Closing an energy window from both sides: the valence electrons of SiO²⁺ at 3.20 Å

SiO²⁺, with its nuclei 3.20 Å apart along z. We keep 8 electrons in 8 localized ROHF/cc-pVTZ orbitals of the triplet, and freeze the other 12. Filled in the mean field: 1 = s(O), 2 = s(Si), 3 = px(O). Half filled: 4 = pz(O), 5 = py(O). Empty: 6 = py(Si), 7 = px(Si), 8 = pz(Si).

H = Σ h_pq E_pq + ½ Σ (pq|rs)(E_pq E_rs − δ_qr E_ps), where E_pq = a_p†a_q + b_p†b_q, and a and b annihilate up and down electrons. Our bounds are for this finite model, defined by these rounded integrals, with h_pq = h_qp, (pq|rs) = (qp|rs) = (rs|pq) and all others zero. Repulsion integrals under 3 were replaced by their mean field. All energies are in millihartree.
h11 = −5488, h22 = −2631, h33 = −4807, h44 = −4857, h55 = −4890, h66 = −2215, h77 = −2220, h88 = −2363, h12 = −25, h18 = 114, h24 = 59, h28 = −190, h37 = 111, h48 = −267, h56 = 59
(11|11) = 798, (11|22) = 167, (11|33) = 766, (11|44) = 771, (11|55) = 784, (11|66) = 160, (11|77) = 161, (11|88) = 189, (22|22) = 455, (22|33) = 164, (22|44) = 170, (22|55) = 164, (22|66) = 390, (22|77) = 389, (22|88) = 389, (33|33) = 792, (33|44) = 719, (33|55) = 731, (33|66) = 157, (33|77) = 159, (33|88) = 184, (44|44) = 809, (44|55) = 737, (44|66) = 162, (44|77) = 163, (44|88) = 192, (55|55) = 833, (55|66) = 158, (55|77) = 158, (55|88) = 184, (66|66) = 374, (66|77) = 332, (66|88) = 332, (77|77) = 374, (77|88) = 332, (88|88) = 373
(13|13) = 155, (14|14) = 156, (15|15) = 159, (18|18) = 4, (26|26) = 81, (27|27) = 81, (28|28) = 81, (34|34) = 40, (35|35) = 40, (45|45) = 42, (48|48) = 12, (67|67) = 21, (68|68) = 21, (78|78) = 21
(11|12) = 3, (11|14) = −6, (11|18) = −28, (11|24) = −11, (11|28) = 32, (11|37) = −26, (11|48) = 69, (11|56) = −15, (22|14) = −19, (22|18) = 3, (22|24) = 7, (22|37) = 7, (22|48) = −21, (22|56) = 3, (33|12) = 3, (33|14) = 9, (33|18) = −25, (33|24) = −10, (33|28) = 31, (33|37) = −28, (33|48) = 63, (33|56) = −14, (44|12) = 3, (44|14) = 23, (44|18) = −22, (44|24) = −12, (44|28) = 33, (44|37) = −24, (44|48) = 72, (44|56) = −14, (55|12) = 3, (55|14) = 10, (55|18) = −26, (55|24) = −11, (55|28) = 31, (55|37) = −25, (55|48) = 65, (55|56) = −16, (66|14) = −16, (66|24) = 6, (66|37) = 6, (66|48) = −16, (66|56) = 3, (77|14) = −16, (77|24) = 6, (77|37) = 7, (77|48) = −16, (77|56) = 3, (88|14) = −23, (88|24) = 3, (88|37) = 5, (88|48) = −18
(13|17) = −7, (13|27) = 4, (13|34) = 7, (13|38) = −6, (13|78) = 3, (14|18) = 18, (14|28) = −7, (15|16) = −4, (15|26) = 4, (15|45) = 8, (15|58) = −6, (18|48) = −4, (23|27) = 3, (24|28) = −8, (26|46) = 3, (27|47) = 3, (34|38) = 4, (37|48) = −4, (45|58) = 5

We want a narrow window on the energy E of the lowest triplet. Is the lower bound or the trial state more at fault? The variational 2-RDM (two-electron reduced density matrix) lower bound, or bootstrap, is a semidefinite program. Its unknowns are the one- and two-body moments (expectation values), and it minimizes ⟨H⟩ under conditions that the true state meets. The moments that it finds, the minimizer, need not be those of any state. They can be taken real, and averaged over spin rotations and the changes of orbitals' signs that leave H unchanged. For an open shell, averaging over rotations makes the program smaller but the bound weaker. We start with the sum rules ⟨N⟩ = 8, ⟨E_pq N⟩ = 8⟨E_pq⟩ and ⟨S²⟩ = 2, and with ⟨O†O⟩ ≥ 0 for every O that removes two electrons (the P condition), adds two (Q) or moves one (G). At each step we try further conditions, going on to larger ones, up to a limit, if none gains much. We shortlist them by their results, and from that list keep the cheapest that gains at least half as much as the best. We then try some larger trial states, and take the smallest that would gain more than that condition did. As if full CI were out of reach, we allow at most 1999 coefficients.

For orbital 1, say, α1 = a1†a1, β1 = b1†b1, α1′ = 1 − α1, n1 = E11, m1 = 2 − n1, q1 = n1 − 1, S1 is its spin, and z1, s1 and d1 project on zero, single and double occupation. A configuration lists the number of electrons in each orbital. The upper bound comes from a cheap configuration-interaction (CI) trial state, here CI in the configurations 22121000, 20121200, 20121020, 20121002, 22111001, 12121001, 22101002 and 22021010, at −22533.936. Its main configurations, with their weights rounded down, are 22121000 94.7%, 22111001 1.8%, 20121200 1.1%, 20121020 1.1%, 20121002 1.0%, 22101002 0.04%. We start from the minimizer's likeliest configuration, and add others, now and later, in order of their gains in perturbation theory. Numbers are computed in floating point unless they are called proved. Proved bounds are rounded outwards. Unproved energies and gains can be off by 1 in their last digit, as we round them so that they add up. Working uses the printed numbers, an expectation value given without working uses the unrounded moments, and a 0 may be a small number rounded.

Step 1. P, Q and G give −22565.600, which leaves a gap of 31.664. We show a few of the moments, rounded, in units of 10⁻⁴. We mostly pick ones that differ a lot from the trial state's, or that a test below depends on.
moment | meaning | trial state | minimizer
q4 | excess electrons in pz(O) | 9811 | 5952
s4 | pz(O) singly occupied | 180 | 3820
m2n6 | holes in s(Si) times electrons in py(Si) | 459 | 859
m2n8 | holes in s(Si) times electrons in pz(Si) | 426 | 1614
q4q5 | excess electrons in pz(O) times excess electrons in py(O) | 0 | −741
E84 | an electron from pz(O) to pz(Si) | −1552 | −1449
E62² | a pair from s(Si) to py(Si) | −2085 | −2714
Against the trial state, the minimizer changes the terms of H that move no electrons by +5.20. Among the others, it saves most on moving an electron from pz(O) to pz(Si) (−15.12), then a pair from s(Si) to py(Si) (−5.09), then a pair from s(Si) to px(Si) (−4.74).

Erdahl's T1 condition is ⟨O†O + OO†⟩ ≥ 0 for any sum O of products of three annihilators. The three-body terms cancel. T2 is like T1, but for products of a creator followed by two annihilators. The negative eigenvalues of the whole T1 matrix, over spin orbitals, add up to −6688 in those units, with most weight on products of the orbitals 348 (9%), 268 (8%), 256 (7%) and 248 (7%). Those of T2 add up to −17112, led by 4†28 (5%), 8†48 (4%), 2†28 (4%) and 2†24 (4%).

To find the numbered tests, we scan thousands of simple inequalities at the minimizer, and pick a few that it breaks, favouring short ones with a large estimated gain.

(1) X = β6 + α7 + β8 − α2′ takes integer values, so X(X − 1) ≥ 0.
⟨½X(X − 1)⟩ = ⟨α2′ − α2′β6 − α2′α7 − α2′β8 + β6α7 + β6β8 + α7β8⟩ = 591 − 218 − 199 − 455 + 3 + 5 + 13 = −260, which is impossible. The trial state gives 0.

(2) X = q3 + q4 + q5, the electrons in px(O), pz(O) and py(O) less 3, takes integer values, so X² ≥ X.
⟨X⟩ = ⟨q3 + q4 + q5⟩ = 598 + 5952 + 651 = 7201
⟨X²⟩ = ⟨3 − s3 − s4 − s5 + 2 q3q4 + 2 q3q5 + 2 q4q5⟩ = 30000 − 9396 − 3820 − 9332 + 2(−479) + 2(344) + 2(−741) = 5700
⟨½X(X − 1)⟩ = ½(5700) − ½(7201) = −750.5, which is impossible. The trial state gives 4.4.

Braces limit O to some orbitals. Three sets in braces give the orbitals for each of O's three factors. We can ask that a few orbitals have a positive reduced density matrix, with only the electron numbers and spins that the other orbitals can complete. Its higher moments are new unknowns, shared with any other condition on those orbitals.
A condition's cost is its number of Lagrange multipliers: one for an equation or inequality, and r(r + 1)/2 for each spin block with r rows, which makes 6304 for P, Q and G. Its least eigenvalue is that of its matrix at the current minimizer, in the moments' units, with a row for each distinct product of operators. Its gain is the rise in the bound when we add it and solve again. A density matrix has a row for each allowed state. Higher moments are chosen to make the least eigenvalue as large as possible, even where kept conditions share them.
To search for good orbitals for a type of condition, we estimate the gains of many choices, solve with up to three of the most promising, and list the best. Other candidates may just take the orbitals of a numbered test. In all we solve with 8 conditions, and list 6.
condition | cost | least eigenvalue | gain
(1) alone | 1 | – | 5.823
T1 on {8}{2,4}{6,7} | 46 | −200 | 1.379
(2) for every choice of orbitals | 56 | – | 16.617
density matrix of {3,4,5} | 105 | −19 | 16.698
T2 on {2,4}†{2,8}{4,8} | 126 | −245 | 1.668
T1 on {2,4,6,8} | 220 | −251 | 1.247
We keep (2) for every choice of orbitals, and the gap falls to 15.047.

We can also lower the upper bound. The trial state has 12 coefficients, one for each spin-adapted configuration, and we try some with more.
trial state | coefficients | fall in energy
the same CI with 20111201 and 20111021 added | 18 | 0.494
the same CI with 20111201, 20111021, 21111002 and 21111020 added | 24 | 0.680
CI with a fixed number of electrons in each group of orbitals (2 in {1}, 2 in {2,6}, 1 in {3,7}, 2 in {4,8}, 1 in {5}) | 50 | −15.947
multireference CISD (up to two electrons moved from 22121000, 22111001 or 20121200) | 938 | 1.148
The condition gained more, so the trial state stays.

Step 2. The unit is now 10⁻³.
moment | meaning | trial state | minimizer
q4 | excess electrons in pz(O) | 981 | 756
s4 | pz(O) singly occupied | 18 | 215
m2n8 | holes in s(Si) times electrons in pz(Si) | 43 | 134
S2·S8 | spin correlation of s(Si) and pz(Si) | 0 | 10
E84 | an electron from pz(O) to pz(Si) | −155 | −221

The negative eigenvalues of T1 add up to −450, led by 348 (7%), 458 (7%), 448 (6%) and 248 (6%). Those of T2 add up to −2085, led by 8†48 (4%), 2†28 (3%), 4†28 (2%) and 7†47 (2%).

(3) X = α6 + β7 + β8 − α2′ takes integer values, so X(X − 1) ≥ 0.
⟨½X(X − 1)⟩ = ⟨α2′ − α2′α6 − α2′β7 − α2′β8 + α6β7 + α6β8 + β7β8⟩ = 53 − 18 − 20 − 37 + 2 + 3 + 7 = −10, which is impossible. The trial state gives 0.

(4) The spin of pz(Si) can couple to s(Si) only while that holds one electron, and S2·S8 is −¾ in a singlet and ¼ in a triplet. So S2·S8 ≤ ¼ s2.
⟨¼ s2 − S2·S8⟩ = ¼(3) − 10 = −9.25, which is impossible. The trial state gives 0.

Doublet or quartet limits O to that spin.
We solve with 12 conditions, and list 9.
condition | cost | least eigenvalue | gain
(3) alone | 1 | – | 1.403
density matrix of {2,8} | 15 | −4.8 | 0.717
(4) for every choice of orbitals | 56 | – | 0.764
density matrix of {3,4,5} | 105 | −0.52 | 0.092
density matrices of {2,4,8} and {4,5,8} | 210 | −1.7 | 3.853
quartet T1 on {1,2,3,4,7,8} | 210 | −2.8 | 0.069
T2 on {2,4,8}†{2,4}{1,2,4,8} | 786 | −17 | 1.737
T1 on {2,3,4,7,8} | 875 | −19 | 1.556
density matrix of {2,6,7,8} | 943 | −0.32 | 5.543
The last addition has cut the gain of the density matrix of {3,4,5} from 16.698 to 0.092. We keep the density matrices of {2,4,8} and {4,5,8}, and the gap falls to 11.194.

trial state | coefficients | fall in energy
the same CI with 20111201 and 20111021 added | 18 | 0.494
the same CI with 20111201, 20111021, 21111002 and 21111020 added | 24 | 0.680
CISD (up to two electrons moved from 22121000) | 352 | 0.553
CI with at most four singly occupied orbitals | 1820 | 1.171
The condition gained more, so the trial state stays.

Step 3. The unit is now 10⁻⁴.
moment | meaning | trial state | minimizer
q4 | excess electrons in pz(O) | 9811 | 7131
s4 | pz(O) singly occupied | 180 | 2648
m2n8 | holes in s(Si) times electrons in pz(Si) | 426 | 1120
S3·S7 | spin correlation of px(O) and px(Si) | 0 | −152
E84 | an electron from pz(O) to pz(Si) | −1552 | −2059
Against the trial state, the minimizer changes the terms of H that move no electrons by +24.56. Among the others, it saves most on moving an electron from pz(O) to pz(Si) (−12.46).

The negative eigenvalues of T1 add up to −3209, led by 337 (9%), 556 (9%), 348 (7%) and 256 (6%). Those of T2 add up to −13944, led by 6†56 (3%), 7†47 (3%), 6†37 (3%) and 7†56 (3%).

(5) X = n6 + n7 + n8 − m2, the electrons in s(Si), py(Si), px(Si) and pz(Si) less 2, takes integer values, so X² ≥ X.
⟨X⟩ = ⟨n6 + n7 + n8 − m2⟩ = 412 + 432 + 1389 − 932 = 1301
⟨X²⟩ = ⟨m2 + n6 + n7 + n8 + 2 z2 + 2 d6 + 2 d7 + 2 d8 − 2 m2n6 − 2 m2n7 − 2 m2n8 + 2 n6n7 + 2 n6n8 + 2 n7n8⟩ = 932 + 412 + 432 + 1389 + 2(460) + 2(169) + 2(176) + 2(238) − 2(666) − 2(727) − 2(1120) + 2(105) + 2(72) + 2(180) = 939
⟨½X(X − 1)⟩ = ½(939) − ½(1301) = −181, which is impossible. The trial state gives 4.4.

(6) The spin of px(Si) can't pair fully with px(O) and pz(O) at once. They have spin j ≤ 1, and its product with a spin ½ is at least −(j + 1)/2. So S7·(S3 + S4) ≥ −s7.
⟨s7 + S3·S7 + S4·S7⟩ = 81 + (−152) + (−38) = −109, which is impossible. The trial state gives 2.3.

Three-positivity is ⟨O†O⟩ ≥ 0 for every O with terms of degree one and three, with the three-body moments as new unknowns.
We solve with 12 conditions, and list 8.
condition | cost | least eigenvalue | gain
(5) alone | 1 | – | 2.064
density matrix of {3,4,7} | 105 | −6.2 | 0.356
(6) for every choice of orbitals | 168 | – | 0.160
quartet T1 on {1,2,3,4,7,8} | 210 | −31 | 0.050
T1 on {3,5,6,7} | 220 | −136 | 0.351
T2 on {3,5,6,7}†{3,5}{6,7} | 664 | −136 | 0.616
density matrix of {2,6,7,8} | 943 | −2.6 | 5.869
three-positivity on {1,4,8} | 1094 | −16 | 0.226
We keep the density matrix of {2,6,7,8}, and the gap falls to 5.325.

trial state | coefficients | fall in energy
the same CI with 20111201 and 20111021 added | 18 | 0.494
CISD (up to two electrons moved from 22121000) | 352 | 0.553
CI with at most two singly occupied orbitals | 560 | −3.001
multireference CISD (up to two electrons moved from 22121000, 22111001 or 20121200) | 938 | 1.148
The condition gained more, so the trial state stays.

Step 4.
moment | meaning | trial state | minimizer
q3 | excess electrons in px(O) | −2 | 1005
q4 | excess electrons in pz(O) | 9811 | 8112
s4 | pz(O) singly occupied | 180 | 1831
E84 | an electron from pz(O) to pz(Si) | −1552 | −2031
E34E87 | electrons from pz(O) to px(O) and from px(Si) to pz(Si) | −2 | 273

The negative eigenvalues of T1 add up to −1910, led by 246 (15%), 247 (14%), 338 (10%) and 556 (8%). Those of T2 add up to −6667, led by 7†37 (5%), 6†56 (4%), 7†47 (4%) and 2†25 (4%).

(7) This tests the amplitude for moving two electrons from pz(O) and px(Si) to px(O) and pz(Si) with the T1 operators u = a3b3a8, v = a3b4a7 and w = b3a4a7, writing (u,v) for ⟨u†v + vu†⟩.
(u,u) = ⟨α3β3α8 + α3′β3′α8′⟩ = ⟨1 − α3 − β3 − α8 + α3β3 + α3α8 + β3α8⟩ = 10000 − 5503 − 5503 − 458 + 1008 + 157 + 253 = −46, which is already impossible
(v,v) = ⟨α3β4α7 + α3′β4′α7′⟩ = ⟨1 − α3 − β4 − α7 + α3β4 + α3α7 + β4α7⟩ = 10000 − 5503 − 9056 − 159 + 4720 + 6 + 135 = 143
(w,w) = ⟨β3α4α7 + β3′α4′α7′⟩ = ⟨1 − β3 − α4 − α7 + β3α4 + β3α7 + α4α7⟩ = 10000 − 5503 − 9056 − 159 + 4720 + 104 + 139 = 245
(u,v) = ⟨a8†b3†b4a7⟩ = 8
(u,w) = ⟨−a3†a8†a7a4⟩ = −129
(v,w) = ⟨−a3†b4†b3a4⟩ = 152
For O = 2u − v + w, (O,O) = 4(−46) + 143 + 245 − 4(8) + 4(−129) − 2(152) = −648, which is impossible. The trial state gives 134.

T2′ extends T2 by letting each of its two squares add its own single annihilators, on any of the same orbitals, to O.
We solve with 18 conditions, and list 9. From a long list like this one we also drop some at random, but never the best of all.
condition | cost | least eigenvalue | gain
(5) alone | 1 | – | 0.000
T1 on {3,4,7,8} | 220 | −126 | 0.384
density matrices of {1,4,8}, {2,3,7}, {2,5,6} and {3,6,7} | 420 | −11 | 0.876
density matrix of {3,5,6,7} | 943 | −1.6 | 0.871
three-positivity on {3,6,7} | 1094 | −44 | 0.262
T2′ on {6,7}†{6,7,8}{3,4,5,8} | 1964 | −83 | 0.595
T1 on {3,4,5,6,7,8} | 2695 | −129 | 0.818
T2′ on {3,5,6,7} | 2928 | −87 | 0.462
T1 on {2,3,4,5,6,7,8} | 6958 | −130 | 0.946
We keep the density matrices of {1,4,8}, {2,3,7}, {2,5,6} and {3,6,7}, and the gap falls to 4.449.

trial state | coefficients | fall in energy
the same CI with 20111201 and 20111021 added | 18 | 0.494
the same CI with 20111201, 20111021, 21111002 and 21111020 added | 24 | 0.680
multireference CISD (up to two electrons moved from 22121000 or 22111001) | 742 | 1.116
CI with at most four singly occupied orbitals | 1820 | 1.171
We move to multireference CISD (up to two electrons moved from 22121000 or 22111001), at −22535.052, and the gap falls to 3.333.

We stop here, as the conditions' gains have become small next to their total so far.

These four additions cost 1629. Leaving out each addition in turn would lose 0.000, 3.584, 5.831 and 0.876. So (2) for every choice of orbitals could now be dropped. For comparison, with the last trial state, P, Q and G would leave 27.273 with all of T1 at a cost of 15792, or 15.423 with all of T2′ at a cost of 164856.

For the member of the multiplet with Sz = S, which S₊ annihilates, instead of the average over rotations, P, Q and G alone would cost 18200 and leave an energy gap of 15.823.

For the conditions that we kept, the Lagrange multipliers write H as a constant plus terms with nonnegative expectation values (a sum-of-squares certificate, too long to print). Rounding them and the trial state, checking in exact arithmetic and rounding the result outwards proves −22538.386 ≤ E ≤ −22535.052.
Evaluating the certificate in the trial state shows where the remaining gap is, rounded so as to add up: 0.249 in P, 0.244 in Q, 2.272 in G, 0.289 in the density matrices of {2,4,8} and {4,5,8}, 0.145 in the density matrix of {2,6,7,8} and 0.134 in the density matrices of {1,4,8}, {2,3,7}, {2,5,6} and {3,6,7}. The other condition has under 0.001. Full CI, which is affordable here, gives −22535.109, so 0.057 of the gap is the trial state's own error.